How much frustration a ferromagnet on the stacked deltoidal trihexagonal lattice survives, J = (−1, −1, J₃, −0.5, −1)

Spins 1/2 sit on the infinite stacked deltoidal trihexagonal lattice (identical layers directly above each other). Its 3D cell has six sites (A, B1 to B3, C1, C2), and B1(−1,1,0) is B1 shifted by (−1,1,0) cells. Each cell's 18 bonds form five symmetry classes:
class 1, J₁ = −1: A–B1, A–B1(−1,1,0), A–B2, A–B2(−1,0,0), A–B3, A–B3(0,1,0) (in a layer, making sheets)
class 2, J₂ = −1: B1–C1, B1–C2, B2–C1(0,1,0), B2–C2, B3–C1, B3–C2(−1,0,0) (in a layer, making sheets)
class 3, J₃ > 0: B1–B1(0,0,1), B2–B2(0,0,1), B3–B3(0,0,1) (between layers, making chains)
class 4, J₄ = −0.5: A–A(0,0,1) (between layers, making chains)
class 5, J₅ = −1: C1–C1(0,0,1), C2–C2(0,0,1) (between layers, making chains)
H = Σ J Sᵢ·Sⱼ counts each bond once, with ħ = 1. Bound J₃*, the largest J₃ at which the fully polarized state is a ground state.

Bounds are rounded outwards (lower ones down, upper ones up). Gaps come from the printed bounds.

Let p₁, p₂, p₃, p₄, p₅ average the singlet projector Π = 1/4 − S·S by class. A cell's energy exceeds the polarized state's by 6p₁ + 6p₂ − 3J₃p₃ + 0.5 p₄ + 2p₅. Three spins obey aΠ₁₂ + bΠ₂₃ ≥ Π₁₃/(1/a + 1/b) for a, b > 0, like conductances in series. The path B1–C2–C2(0,0,1)–B1(0,0,1) spans a class-3 bond. Sharing each ferromagnetic coupling among that path's symmetry copies gives 1 to each of its two class-2 bonds and 2/3 to its one class-5 bond. So J₃* ≥ 1/(2 × 1 + 3/2) = 2/7.

To test a magnon, tilt the spins by small angles proportional to u = 5, 7, 7, 7, 3, 3 on A, B1, B2, B3, C1, C2, changing sign with each step along the third axis. A bond's Π is then proportional to (Δu)², and by class Σ(Δu)² is 6 × 2² = 24, 6 × 4² = 96, 3 × 14² = 588, 100 and 2 × 6² = 72. So J₃* ≤ (24 + 96 + 0.5 × 100 + 72)/588 = 121/294 < 0.412.

This optimized state lies below the polarized one for J₃ over its entry, by interval arithmetic.
state | J₃* ≤
one magnon, with Bloch phases (0°, 0°, 180°) per cell | 0.411
A search for compact bound states of two, three or four magnons found none that beats one magnon.

Spread the coefficients of 6p₁ + 6p₂ − 3J₃p₃ + 0.5 p₄ + 2p₅ over a cluster to make an operator W, perhaps with added terms whose weights cancel over equivalent places. If W ≥ 0, then summing its symmetry copies shows that no state lies below the polarized one, so J₃* ≥ J₃. Here is one of 12 clusters tried with tuned weights, the best trade-off of bound and simplicity in its size range:
I, a class-3 bond with eight of its ten neighbours: B1, B1(0,0,1), C1, C2, C1(0,0,1), C2(0,0,1), A, A(0,0,1), A(1,−1,0), A(1,−1,1)
The table has the best J₃ at which a search by Newton's method certified each, to 0.001, with the number of free weights in brackets.
cluster | sites | equal weights | tuned weights | added pair terms | added four-site terms | gap relative to 0.411 | seconds
I | 10 | 0.410 | none free | none free | none free | 0.24% | 0.3

At J₃ = 0.41, number the sites of I from 1 to 10 and share out these weights evenly:
Π, class 1, total 6: 6 over 1–7, 1–9, 2–8, 2–10
Π, class 2, total 6: 6 over 1–3, 1–4, 2–5, 2–6
Π, class 3, total −1.23: −1.23 over 1–2
Π, class 4, total 0.5: 0.5 over 7–8, 9–10
Π, class 5, total 2: 2 over 3–5, 4–6
Interval Cholesky factorization proves W ≥ 0.00085 outside the polarized multiplet, where it vanishes, so J₃* ≥ 0.41.

So 0.410 ≤ J₃* ≤ 0.411. The two sides are only 0.001 apart.